Three-index conditions on a few orbitals: quinoxaline (C₈H₆N₂), (10e, 10o)

The model geometry is planar C2v, with these bond lengths in Å: C1–C2 1.41; C1–C8, C2–C3 1.37; C3–C4, C7–C8 1.41; C4–N1, C7–N2 1.35; C4–C7 1.42; C5–N1, C6–N2 1.30; C5–C6 1.41; C1–H1, C2–H2 1.08; C3–H3, C8–H6 1.08; C5–H4, C6–H5 1.08. Angles: C7–C4–C3 119°, N1–C4–C3 120°, H3–C3–C4 118°, H2–C2–C3 120°, H4–C5–N1 117°. H is the Coulomb Hamiltonian of 10 electrons in the 10 natural orbitals of a ¹A₁ CASSCF/6-31G solution, with 29 inner orbitals (14 a₁, 1 a₂, 2 b₁, 12 b₂) kept full. This finite model is defined by its integrals in double precision, and its lower bounds say nothing about the continuum.

Orbitals (C2v labels; main atomic weights):
1 (a₁): σ(C–C); C1/C2 2s 37%, C1/C2 2p 35%
2 (b₂): σ(C2–C3, C1–C8); C3/C8 2p 40%, C1/C2 2p 33%
3 (a₁): σ(C–C); C1/C2 2p 74%, C3/C8 2p 17%
4 (b₁): π(C–C); C1/C2 2p 75%, C3/C8 2p 23%
5 (a₂): π(C–C); C3/C8 2p 66%, C1/C2 2p 24%
6 (b₁): π*(C2–C3, C1–C8); C3/C8 2p 65%, C1/C2 2p 25%
7 (a₂): π*(C–C); C1/C2 2p 76%, C3/C8 2p 21%
8 (b₂): σ*(C–C); C1/C2 2s 55%, C1/C2 2p 24%
9 (a₁): σ*(C2–C3, C1–C8); C3/C8 2p 28%, C1/C2 2p 27%, C3/C8 2s 22%
10 (b₂): σ*(C–C); C1/C2 2p 67%, C3/C8 2p 15%

The determinant Φ with occupations |2222200000⟩ lies at −415.1570 hartree. E is H's lowest singlet eigenvalue, in millihartree (mEh) from there, and −E will be called the correlation energy. On which orbitals must T1 and T2′ be imposed to mend the DQG lower bound?

Energy bounds are rounded outwards (lower ones down, upper ones up). The gaps and percentages that follow come from the printed numbers.

⟨H⟩ is linear in the one- and two-electron density matrices (the moments), so its minimum under conditions that every state obeys is a lower bound, here certified in interval arithmetic. The minimizing moments are called the optimum. With annihilators a, occupations n = a†a and their total N, ⟨B†B⟩ ≥ 0 for any linear combination B of monomials aa (D), a†a† (Q) or a†a (G). For aaa (T1) or a†aa (T2), the three-electron terms cancel in ⟨B†B + BB†⟩ ≥ 0. T2′ is ⟨B†B + CC†⟩ ≥ 0, where C is of type a†aa and B adds single annihilators to it. The moments are spin-invariant, and obey the sum rules ⟨X(N − 10)⟩ = ⟨XS_z⟩ = 0 for X = 1 or a†a.

Full CI (4,936 ¹A₁ functions) gives a state Ψ with the leading weights |2222200000⟩ 0.908, |2222020000⟩ 0.020, |2221111000⟩ 0.020, |2220202000⟩ 0.0064, |2211201001⟩ 0.0033, |2122110010⟩ 0.0030 and occupations 1.986, 1.981, 1.978, 1.944, 1.921, 0.081, 0.053, 0.020, 0.019, 0.016. Ψ proves E ≤ −128.262 and is numerically exact, so a lower bound's gap to that is its own slack. DQG gives E ≥ −149.1 in 0.4 s, a gap of 20.838 mEh, or 16% of the correlation energy.

Restricted to k orbitals, T1 and T2′ are matrices with one row for each operator, or k(2k² − k + 1) spin-adapted rows. The DQG optimum, with (uncertified) occupations 1.981, 1.977, 1.975, 1.935, 1.907, 0.095, 0.063, 0.023, 0.023, 0.021, violates them by over 10⁻⁵ on 2 of the 45 pairs, 38 of the 120 triples and 160 of the 210 quadruples of orbitals. An eigenvalue is the least value of a condition's mean square over B with coefficients of norm 1. Each line below adds the conditions on one of the most violated sets to DQG, or on all sets of a size at once, as separate matrices.
orbitals | rows | lowest eigenvalue | E ≥ | DQG gap closed
{4,7} | 14 | −0.00041 | −149.1 | 0%
{4,8} | 14 | −0.00040 | −149.1 | 0%
{4,5,7} | 48 | −0.0044 | −149.0 | 0.5%
{4,5,6} | 48 | −0.0039 | −149.0 | 0.5%
{5,6,7} | 48 | −0.0032 | −149.0 | 0.5%
{4,5,6,7} | 116 | −0.0087 | −148.25 | 4.1%
{4,5,7,8} | 116 | −0.0049 | −149.0 | 0.5%
{2,4,5,7} | 116 | −0.0048 | −149.0 | 0.5%
{1,4,5,7} | 116 | −0.0047 | −149.0 | 0.5%
all pairs | 630 | – | −149.1 | 0%
all triples | 5760 | – | −148.8 | 1.4%

Now grow the best of those quadruples, 4, 5 [π(C–C)], 6 [π*(C2–C3, C1–C8)] and 7 [π*(C–C)], by adding each time the orbital that exposes the lowest eigenvalue. The DQG optimum violates T1 on the set. Take B₁ = a₇↑a₅↓a₅↑ and B₂ = a₇↑a₄↓a₄↑ (braces are anticommutators).
rounded mean of | Ψ | DQG
{B₁†, B₁} = n₅↑n₅↓n₇↑ + (1−n₅↑)(1−n₅↓)(1−n₇↑) = 1 − n₅↑ − n₅↓ − n₇↑ + n₅↑n₅↓ + n₅↑n₇↑ + n₅↓n₇↑ | 0.0322 | 0.0390
{B₂†, B₂} = n₄↑n₄↓n₇↑ + (1−n₄↑)(1−n₄↓)(1−n₇↑) | 0.0079 | −0.0004
{B₁†, B₂} = [n₇↑ + (1−n₇↑)]a†₅↑a†₅↓a₄↓a₄↑ = a†₅↑a†₅↓a₄↓a₄↑ | 0.0116 | 0.0130
The last column's −0.0004 for B₂ is already impossible, and the cross term makes it worse. For B = B₁ − 2B₂, ⟨B†B + BB†⟩ = 0.0390 − 4×0.0004 − 4×0.0130 = −0.0146, against 0.0174 in Ψ.
The DQG optimum violates T2′ on the set. Take B₁ = a†₅↓a₆↑a₄↑ and B₂ = a†₄↓a₆↑a₅↑.
rounded mean of | Ψ | DQG
{B₁†, B₁} = n₄↑(1−n₅↓)n₆↑ + (1−n₄↑)n₅↓(1−n₆↑) = n₅↓ − n₄↑n₅↓ + n₄↑n₆↑ − n₅↓n₆↑ | 0.0327 | 0.0381
{B₂†, B₂} = (1−n₄↓)n₅↑n₆↑ + n₄↓(1−n₅↑)(1−n₆↑) | 0.0082 | 0.0003
{B₁†, B₂} = −[n₆↑ + (1−n₆↑)]a†₄↑a†₄↓a₅↓a₅↑ = −a†₄↑a†₄↓a₅↓a₅↑ | −0.0116 | −0.0130
In the last column the cross term's size exceeds the Cauchy–Schwarz limit √(0.0381×0.0003) = 0.0034. For B = B₁ + 2B₂, ⟨B†B + BB†⟩ = 0.0381 + 4×0.0003 − 4×0.0130 = −0.0127, against 0.0191 in Ψ. With 116 rows on {4,5,6,7} (0.4 s), E ≥ −148.25: 4.1% of the DQG gap is closed.

Adding orbital 1, 2, 3, 8, 9 or 10 would expose an eigenvalue of −0.0018, −0.0026, −0.0025, −0.0027, −0.0021 or −0.0011, so 8 [σ*(C–C)] is next. The previous optimum violates T1 on the enlarged set. Take B₁ = a₈↓a₈↑a₇↑, B₂ = a₆↑a₅↑a₄↓ and B₃ = a₇↑a₄↓a₄↑, with {B₁†, B₂} = 0.
rounded mean of | Ψ | optimum
{B₁†, B₁} = n₇↑n₈↑n₈↓ + (1−n₇↑)(1−n₈↑)(1−n₈↓) = 1 − n₇↑ − n₈↑ − n₈↓ + n₇↑n₈↑ + n₇↑n₈↓ + n₈↑n₈↓ | 0.95984 | 0.96467
{B₂†, B₂} = n₄↓n₅↑n₆↑ + (1−n₄↓)(1−n₅↑)(1−n₆↑) | 0.01671 | 0.01585
{B₃†, B₃} = n₄↑n₄↓n₇↑ + (1−n₄↑)(1−n₄↓)(1−n₇↑) | 0.00789 | 0.00477
{B₁†, B₃} = [n₇↑ + (1−n₇↑)]a†₈↑a†₈↓a₄↓a₄↑ = a†₈↑a†₈↓a₄↓a₄↑ | −0.01210 | −0.02823
{B₂†, B₃} = −[n₄↓ + (1−n₄↓)]a†₅↑a†₆↑a₇↑a₄↑ = −a†₅↑a†₆↑a₇↑a₄↑ | −0.01031 | −0.00831
For B = B₁ + 12B₂ + 24B₃, the last column gives ⟨B†B + BB†⟩ = 0.96467 + 144×0.01585 + 576×0.00477 − 48×0.02823 − 576×0.00831 = −0.14701, against 1.39136 in Ψ.
The previous optimum violates T2′ on the enlarged set. Take B₁ = a†₄↓a₇↑a₄↑, B₂ = a†₅↓a₇↑a₅↑ and B₃ = a†₈↓a₈↑a₇↑.
rounded mean of | Ψ | optimum
{B₁†, B₁} = n₄↑(1−n₄↓)n₇↑ + (1−n₄↑)n₄↓(1−n₇↑) = n₄↓ − n₄↑n₄↓ + n₄↑n₇↑ − n₄↓n₇↑ | 0.01734 | 0.01608
{B₂†, B₂} = n₅↑(1−n₅↓)n₇↑ + (1−n₅↑)n₅↓(1−n₇↑) | 0.00746 | 0.00332
{B₃†, B₃} = n₇↑n₈↑(1−n₈↓) + (1−n₇↑)(1−n₈↑)n₈↓ | 0.00523 | 0.00231
{B₁†, B₂} = [n₇↑ + (1−n₇↑)]a†₄↑a†₅↓a₅↑a₄↓ = a†₄↑a†₅↓a₅↑a₄↓ | −0.00755 | −0.00494
{B₁†, B₃} = −[n₇↑ + (1−n₇↑)]a†₄↑a†₈↓a₈↑a₄↓ = −a†₄↑a†₈↓a₈↑a₄↓ | −0.00082 | −0.00254
{B₂†, B₃} = −[n₇↑ + (1−n₇↑)]a†₅↑a†₈↓a₈↑a₅↓ = −a†₅↑a†₈↓a₈↑a₅↓ | −0.00011 | −0.00139
For B = B₁ + 2B₂ + 2B₃, the last column gives ⟨B†B + BB†⟩ = 0.01608 + 4×0.00332 + 4×0.00231 − 4×0.00494 − 4×0.00254 − 8×0.00139 = −0.00244, against 0.03374 in Ψ. With 230 rows on {4,5,6,7,8} (0.4 s), E ≥ −148.02: 5.2% of the DQG gap is closed.

Adding orbital 1, 2, 3, 9 or 10 would expose an eigenvalue of −0.0040, −0.0033, −0.0043, −0.0031 or −0.0045, so 10 [σ*(C–C)] is next. The previous optimum violates T1 on the enlarged set. Take B₁ = a₁₀↑a₈↓a₆↑, B₂ = a₁₀↓a₈↑a₆↑, B₃ = a₇↑a₅↓a₄↑ and B₄ = a₆↑a₅↓a₅↑, with {B₁†, B₃} = {B₂†, B₃} = 0.
rounded mean of | Ψ | optimum
{B₁†, B₁} = n₆↑n₈↓n₁₀↑ + (1−n₆↑)(1−n₈↓)(1−n₁₀↑) = 1 − n₆↑ − n₈↓ − n₁₀↑ + n₆↑n₈↓ + n₆↑n₁₀↑ + n₈↓n₁₀↑ | 0.945061 | 0.944285
{B₂†, B₂} = n₆↑n₈↑n₁₀↓ + (1−n₆↑)(1−n₈↑)(1−n₁₀↓) | 0.944855 | 0.942605
{B₃†, B₃} = n₄↑n₅↓n₇↑ + (1−n₄↑)(1−n₅↓)(1−n₇↑) | 0.016652 | 0.015701
{B₄†, B₄} = n₅↑n₅↓n₆↑ + (1−n₅↑)(1−n₅↓)(1−n₆↑) | 0.007926 | 0.004922
{B₁†, B₂} = [n₆↑ + (1−n₆↑)]a†₈↓a†₁₀↑a₁₀↓a₈↑ = a†₈↓a†₁₀↑a₁₀↓a₈↑ | −0.001301 | −0.001166
{B₁†, B₄} = [n₆↑ + (1−n₆↑)]a†₈↓a†₁₀↑a₅↓a₅↑ = a†₈↓a†₁₀↑a₅↓a₅↑ | −0.002578 | −0.018108
{B₂†, B₄} = [n₆↑ + (1−n₆↑)]a†₈↑a†₁₀↓a₅↓a₅↑ = a†₈↑a†₁₀↓a₅↓a₅↑ | 0.002578 | 0.018108
{B₃†, B₄} = [n₅↓ + (1−n₅↓)]a†₄↑a†₇↑a₆↑a₅↑ = a†₄↑a†₇↑a₆↑a₅↑ | 0.010307 | 0.008211
For B = B₁ − B₂ − 23B₃ + 44B₄, the last column gives ⟨B†B + BB†⟩ = 0.944285 + 0.942605 + 529×0.015701 + 1936×0.004922 + 2×0.001166 − 88×0.018108 − 88×0.018108 − 2024×0.008211 = −0.082029, against 4.731066 in Ψ.
The previous optimum violates T2′ on the enlarged set. Take B₁ = a†₅↓a₆↑a₄↑, B₂ = a†₁₀↓a₈↑a₇↑, B₃ = a†₁₀↓a₁₀↑a₇↑ and B₄ = a†₅↓a₇↑a₅↑, with {B₁†, B₂} = {B₁†, B₃} = 0.
rounded mean of | Ψ | optimum
{B₁†, B₁} = n₄↑(1−n₅↓)n₆↑ + (1−n₄↑)n₅↓(1−n₆↑) = n₅↓ − n₄↑n₅↓ + n₄↑n₆↑ − n₅↓n₆↑ | 0.0327 | 0.0366
{B₂†, B₂} = n₇↑n₈↑(1−n₁₀↓) + (1−n₇↑)(1−n₈↑)n₁₀↓ | 0.0055 | 0.0063
{B₃†, B₃} = n₇↑n₁₀↑(1−n₁₀↓) + (1−n₇↑)(1−n₁₀↑)n₁₀↓ | 0.0052 | 0.0058
{B₄†, B₄} = n₅↑(1−n₅↓)n₇↑ + (1−n₅↑)n₅↓(1−n₇↑) | 0.0075 | 0.0037
{B₁†, B₄} = [(1−n₅↓) + n₅↓]a†₄↑a†₆↑a₇↑a₅↑ = a†₄↑a†₆↑a₇↑a₅↑ | 0.0117 | 0.0097
{B₂†, B₃} = [n₇↑(1−n₁₀↓) − (1−n₇↑)n₁₀↓]a†₈↑a₁₀↑ = (n₇↑ − n₁₀↓)a†₈↑a₁₀↑ | −0.0004 | −0.0013
{B₂†, B₄} = −[n₇↑ + (1−n₇↑)]a†₅↓a†₈↑a₁₀↓a₅↑ = −a†₅↓a†₈↑a₁₀↓a₅↑ | 0.0004 | 0.0014
{B₃†, B₄} = −[n₇↑ + (1−n₇↑)]a†₅↓a†₁₀↑a₁₀↓a₅↑ = −a†₅↓a†₁₀↑a₁₀↓a₅↑ | −0.0002 | 0.0028
For B = B₁ + B₂ + 2B₃ − 4B₄, the last column gives ⟨B†B + BB†⟩ = 0.0366 + 0.0063 + 4×0.0058 + 16×0.0037 − 8×0.0097 − 4×0.0013 − 8×0.0014 − 16×0.0028 = −0.0135, against 0.0838 in Ψ. With 402 rows on {4,5,6,7,8,10} (0.6 s), E ≥ −147.66: 6.9% of the DQG gap is closed.

Adding orbital 1, 2, 3 or 9 would expose an eigenvalue of −0.0043, −0.0041, −0.0060 or −0.0054, so 3 [σ(C–C)] is next. With 644 rows on {3,4,5,6,7,8,10} (1.0 s), E ≥ −146.15: 14% of the DQG gap is closed.

Adding orbital 1, 2 or 9 would expose an eigenvalue of −0.0060, −0.0056 or −0.0068, so 9 [σ*(C2–C3, C1–C8)] is next. With 968 rows on {3,4,5,6,7,8,9,10} (2.1 s), E ≥ −143.59: 26% of the DQG gap is closed.

Adding orbital 1 or 2 would expose an eigenvalue of −0.0073 or −0.0077, so 2 [σ(C2–C3, C1–C8)] is next. With 1,386 rows on {2,3,4,5,6,7,8,9,10} (4.5 s), E ≥ −139.78: 45% of the DQG gap is closed.

Orbital 1 [σ(C–C)] comes last. With 1,910 rows on {1,2,3,4,5,6,7,8,9,10} (10 s), E ≥ −129.117: 96% of the DQG gap is closed, and 0.855 mEh (0.67% of the correlation energy) is left.